Bounds on LiHe₂⁵⁺ (equilateral triangle, R = 2 bohr) carried over from other molecules

Two electrons move in the continuum around fixed nuclei: Li, He(1) and He(2) form an equilateral triangle of side R, where R = 2. In atomic units Ĥ = h₁ + h₂ + 1/r₁₂, with h = −∇²/2 − 3/r_Li − 2/r_He(1) − 2/r_He(2). Energies omit the nuclear repulsion, 4/2 + 2·6/2 = 8. The point group is C2v, with Li at (0, 0, 0.99), He(1) at (0, 1.00, −0.74) and He(2) at (0, −1.00, −0.74). How well do certified results for other charges and sizes bound the energy E of its lowest singlet and triplet, with no new integral?

Bounds are rounded outwards (lower ones down, upper ones up), with L/κ and its weighted sum rounded down and the cost of missing charge up. Percentages come from the printed numbers.

Let another molecule have the certified lower bound L, and fit on some of these centres when enlarged κ times. Scaling gives κT − ΣZ/r + 1/r₁₂ ≥ L/κ with its charges Z, where T is the kinetic energy. Averaging over equivalent placings shares those charges out. From a library of solved molecules of comparable charge and size, a linear program picks some, with weights w that use no more repulsion than Ĥ has (Σw ≤ 1), and leave a share t = 1 − Σwκ ≥ 0 of T. If charges totalling z are missing once w is rounded down, they and tT are bounded like a hydrogenic atom, which costs z²/t for singlets and 5z²/(8t) for triplets. Then E is at least Σ wL/κ less that cost. Each row names a molecule, its charges and the centres that it is put on, and κ is the first two centres' distance here over that in the molecule (rounded up if irrational).

singlets of diatomics | L | κ | Z at Li | Z at He(1) | L/κ | w
Li₂⁴⁺ (3, 3) on Li, He(1) | −11.539 | 2/2 = 1 | 3 | 1.5 | −11.539 | 0.3
Li₂⁴⁺ (3, 3) on Li, He(1) | −10.670 | 2/3 = 2/3 | 3 | 1.5 | −16.005 | 17/60
Li₂⁴⁺ (3, 3) on He(1), He(2) | −10.670 | 2/3 = 2/3 | 0 | 3 | −16.005 | 1/6
B₂⁸⁺ (5, 5) on Li, He(1) | −32.327 | 2/1.25 = 1.6 | 5 | 2.5 | −20.205 | 0.25
weighted sum |  | 1 | 3 | 2 | −15.7152 | 1

No charge is missing, so E ≥ −15.7152.

singlets of up to three centres | L | κ | Z at Li | Z at He(1) | L/κ | w
Li₂H⁵⁺ (3, 3, 1) on Li, He(1), He(2) | −12.553 | 2/2 = 1 | 3 | 2 | −12.553 | 1
weighted sum |  | 1 | 3 | 2 | −12.5530 | 1

No charge is missing, so E ≥ −12.5530. From above, the library's best singlet trial function for this shape, that of LiHeH⁴⁺ (3, 2, 1) on Li, He(1), He(2), with κ = 1, has T ≤ 7.013, 1/r₁₂ ≤ 1.484 and Σ1/r ≥ 5.195 at Li, 1.112 at He(1) and 1.035 at He(2), so E ≤ 7.013 + (1.484 − 3·5.195 − 2·1.112 − 2·1.035) ≤ −11.382.

triplets of diatomics | L | κ | Z at Li | Z at He(1) | L/κ | w
BeLi⁵⁺ (4, 3) on He(1), Li | −15.518 | 2/2 = 1 | 3 | 2 | −15.518 | 1
weighted sum |  | 1 | 3 | 2 | −15.5180 | 1

No charge is missing, so E ≥ −15.5180.

triplets of up to three centres | L | κ | Z at Li | Z at He(1) | L/κ | w
BLi⁶⁺ (5, 3) on Li, He(1) | −19.815 | 2/2.5 = 0.8 | 5 | 1.5 | −24.769 | 0.066
Li₃⁷⁺ (3, 3, 3) on Li, He(1), He(2) | −16.639 | 2/1.5 = 4/3 | 3 | 3 | −12.480 | 0.48
BeHeH⁵⁺ (4, 2, 1) on Li, He(1), He(2) | −13.589 | 2/2 = 1 | 4 | 1.5 | −13.589 | 0.306
weighted sum |  | 0.9988 | 2.994 | 1.998 | −11.7834 | 0.852

With z = 0.006 + 2·0.002 and t = 0.0012, E ≥ −11.7834 − 0.0521 = −11.8355. From above, the library's best triplet trial function for this shape, that of BeHe₂⁶⁺ (4, 2, 2) on Li, He(1), He(2), with κ = 4/3, has T ≤ 10.478, 1/r₁₂ ≤ 0.749 and Σ1/r ≥ 4.821 at Li and 2.077 at He(1)/He(2), so E ≤ 10.478/(4/3)² + (0.749 − 3·4.821 − 4·2.077)/(4/3) ≤ −10.622.

Solving this system directly shows the losses. In brackets is each bound's distance from the direct upper bound, relative to the ionization energy (the ion's ground energy, from a separate trial function, less this level's upper bound: −6.527 + 11.418 = 4.891 for ¹A₁, −6.527 + 10.714 = 4.187 for ³A₁):

spin | direct enclosure | direct, without electron repulsion | carried lower bounds | carried upper bound
singlet | [−11.4185691, −11.4185302] | −13.066 (34%) | −15.7152 (88%), −12.5530 (23%) | −11.382 (0.75%)
triplet | [−10.7144973, −10.7144670] | −11.278 (13%) | −15.5180 (115%), −11.8355 (27%) | −10.622 (2.2%)